One electron on the bare nuclei of C₃H₉NO (SMILES CNC(C)O)

The 14 nuclei of C₃H₉NO are fixed by this idealized Z-matrix, in bohr and degrees:
C1
N2 C1 2.75
C3 N2 2.75 C1 111
C4 C3 2.9 N2 110 C1 170
O5 C3 2.65 N2 108 C1 −70
H6 C1 2.05 N2 112 C3 60
H7 C1 2.05 N2 112 C3 −60
H8 C1 2.05 N2 109 C3 180
H9 N2 1.95 C1 108 H6 180
H10 C3 2.05 N2 112 C1 50
H11 C4 2.05 C3 110 N2 175
H12 C4 2.05 C3 112 N2 −60
H13 C4 2.05 C3 111 N2 60
H14 O5 1.85 C3 103 N2 −30
One nonrelativistic electron in ℝ³ has H = −½Δ − Σ Zᵢ/rᵢ in atomic units. We enclose the deepest levels of this ion, C₃H₉NO⁴¹⁺.

Bounds are rounded outwards (lower ones down, upper ones up). Percentages come from the printed numbers.

Near a nucleus Z, the other 13 attract by Φ + U₁ + U₂ + …, where the multipole Uₗ has the angular mean square (Mₗrˡ)²/(2l+1), so M₁ is the field. Its 1s level should be near e = −Z²/2 − Φ. Distances are shown rounded, but all sums use them unrounded.
C1: Φ = 7/2.75 + 6/4.53 + 6/7.08 + 8/5.41 + 3×1/2.05 + 1/3.83 + 1/4.92 + 1/8.59 + 1/7.61 + 1/7.77 + 1/5.25 ≈ 8.690, so e ≈ −26.690. The fields, 0.93 from N2, 0.29 from C3, 0.27 from O5, 0.24 from H6 and 9 more, combine to M₁ = 1.41; M₂ = 0.314 and M₃ = 0.225.
N2: Φ = 2×6/2.75 + 6/4.63 + 8/4.37 + 3×1/3.999 + 1/3.93 + 1/1.95 + 1/6.40 + 1/5.16 + 1/5.13 + 1/4.15 ≈ 9.794, so e ≈ −34.294. The fields, 0.79 from C1, 0.79 from C3, 0.42 from O5, 0.28 from C4 and 9 more, combine to M₁ = 1.26; M₂ = 0.386 and M₃ = 0.223.
C3: Φ = 6/4.53 + 7/2.75 + 6/2.9 + 8/2.65 + 2×1/5.06 + 1/6.30 + 1/3.87 + 1/2.05 + 1/4.08 + 1/4.13 + 1/4.11 + 1/3.56 ≈ 11.269, so e ≈ −29.269. The fields, 1.1 from O5, 0.93 from N2, 0.71 from C4, 0.29 from C1 and 9 more, combine to M₁ = 0.952; M₂ = 0.290 and M₃ = 0.328.
C4: Φ = 6/7.08 + 7/4.63 + 6/2.9 + 8/4.55 + 1/7.82 + 1/7.62 + 1/8.54 + 1/4.88 + 1/4.03 + 3×1/2.05 + 1/5.21 ≈ 8.672, so e ≈ −26.672. The fields, 0.71 from C3, 0.39 from O5, 0.33 from N2, 0.24 from H11 and 9 more, combine to M₁ = 1.34; M₂ = 0.263 and M₃ = 0.196.
O5: Φ = 6/5.41 + 7/4.37 + 6/2.65 + 6/4.55 + 1/4.87 + 1/6.27 + 1/7.20 + 1/6.06 + 1/3.84 + 1/4.99 + 1/6.34 + 1/5.05 + 1/1.85 ≈ 8.321, so e ≈ −40.321. The fields, 0.85 from C3, 0.37 from N2, 0.29 from H14, 0.29 from C4 and 9 more, combine to M₁ = 1.71; M₂ = 0.352 and M₃ = 0.167.

Cutting space into disjoint balls and their exterior, with Neumann conditions, lowers every level. For a nucleus alone in a ball of radius d, the slopes of hydrogen's regular s and p solutions at Zd give floors, in units of Z²: O (d = 0.9) has its first two levels above −0.501×64 and −0.167×64; N (d = 0.8) has its first two levels above −0.503×49 and −0.181×49; C (d = 0.9) has its first two levels above −0.504×36 and −0.183×36; H (d = 0.6) has no level under −2.557. In C3's ball the others attract by at most Σ Z/(distance − 0.9) ≈ 6/3.63 + 7/1.85 + 6/2 + 8/1.75 + 2×1/4.16 + 1/5.40 + 1/2.97 + 1/1.15 + 1/3.18 + 1/3.23 + 1/3.21 + 1/2.66, which rounds up to 16.2. The exterior's potential is harmonic, so it is lowest on some ball's surface. For each ball, here are that attraction, the floors under its first two levels, and the floor under the potential on its surface.
ball | others | first | second | surface
C1 | 12.1 | −30.3 | −18.7 | −18.8
N2 | 13.1 | −37.8 | −22.0 | −21.9
C3 | 16.2 | −34.4 | −22.8 | −22.9
C4 | 11.9 | −30.1 | −18.5 | −18.6
O5 | 11.3 | −43.4 | −22.0 | −20.2
H14 (the worst H) | 14.6 | −17.2 | – | −16.3
So at most 5 levels lie under ρ = −22.9, set by C3's surface, and the ground energy is at least −43.4, against −882 for the united atom.

With that count, Temple's lower bound lies about σ²/(−22.9 − e) under the energy of a trial function with variance σ². A plain 1s has σ² ≈ M₁²/Z² + 9M₂²/2Z⁴ + 45M₃²/Z⁶. The factor 1 + Σ Uₗ(1/(lZ²) + r/((l+1)Z)), over l ≤ L, cancels those multipoles and gains about 9M₁²/4Z⁴ + 15M₂²/2Z⁶ + 525M₃²/8Z⁸.
C1: σ² ≈ 1.41²/36 + 0.314²/288 + 0.225²/1037 ≈ 0.056, and with every remainder bounded it is at most 0.056, costing 0.056/3.79 = 0.015. Polarizing gains 0.0035 + 1.6×10⁻⁵ + 2.0×10⁻⁶, and leaves σ² ≤ 0.00078, 0.00020, 0.00013 for L = 1, 2, 3.
N2: σ² ≈ 1.26²/49 + 0.386²/534 + 0.223²/2614 ≈ 0.033, and with every remainder bounded it is at most 0.033, costing 0.033/11.4 = 0.0029. Polarizing gains 0.0015 + 9.5×10⁻⁶ + 5.7×10⁻⁷, and leaves σ² ≤ 0.00034, 4.4×10⁻⁵, 2.1×10⁻⁵ for L = 1, 2, 3.
C3: σ² ≈ 0.952²/36 + 0.290²/288 + 0.328²/1037 ≈ 0.026, and with every remainder bounded it is at most 0.026, costing 0.026/6.37 = 0.0041. Polarizing gains 0.0016 + 1.4×10⁻⁵ + 4.2×10⁻⁶, and leaves σ² ≤ 0.00044, 0.00017, 3.6×10⁻⁵ for L = 1, 2, 3.
C4: σ² ≈ 1.34²/36 + 0.263²/288 + 0.196²/1037 ≈ 0.050, and with every remainder bounded it is at most 0.051, costing 0.051/3.77 = 0.014. Polarizing gains 0.0031 + 1.1×10⁻⁵ + 1.5×10⁻⁶, and leaves σ² ≤ 0.00059, 0.00016, 0.00011 for L = 1, 2, 3.
O5: σ² ≈ 1.71²/64 + 0.352²/910 + 0.167²/5825 ≈ 0.046, and with every remainder bounded it is at most 0.046, costing 0.046/17.4 = 0.0026. Polarizing gains 0.0016 + 3.5×10⁻⁶ + 1.1×10⁻⁷, and leaves σ² ≤ 0.00022, 2.7×10⁻⁵, 2.1×10⁻⁵ for L = 1, 2, 3.

Lehmann's method treats the 5 functions together: if (H−λ)(H−ρ) is negative on the span of m of them, m levels lie between λ and ρ. Terms between sites are bounded by Cauchy–Schwarz. This and Ritz's upper bounds take 0.7 s of interval arithmetic. The table has each level's enclosure without polarization, its widths before rounding as L grows, and the best enclosure.
level | near | L=0 | widths at L=1, 2, 3 | best | width/Φ
1 | O5 | [−40.3237, −40.3209] | 1×10⁻⁵, 1×10⁻⁶, 1×10⁻⁶ | [−40.322597, −40.322595] | 2×10⁻⁵%
2 | N2 | [−34.2972, −34.2942] | 3×10⁻⁵, 4×10⁻⁶, 2×10⁻⁶ | [−34.295713, −34.295711] | 2×10⁻⁵%
3 | C3 | [−29.2731, −29.2690] | 7×10⁻⁵, 3×10⁻⁵, 6×10⁻⁶ | [−29.270629, −29.270623] | 5×10⁻⁵%
4 | C1 | [−26.705, −26.689] | 0.0002, 5×10⁻⁵, 3×10⁻⁵ | [−26.69350, −26.69346] | 0.0005%
5 | C4 | [−26.686, −26.672] | 0.0002, 4×10⁻⁵, 3×10⁻⁵ | [−26.67546, −26.67542] | 0.0005%

The C levels spread over at least 2.59, from C3 up to C4. To more digits C1's e is in [−26.6899970, −26.6899969], so level 4 lies between 0.00346 and 0.00351 below it. The balls' −43.4 was 7.6% too low.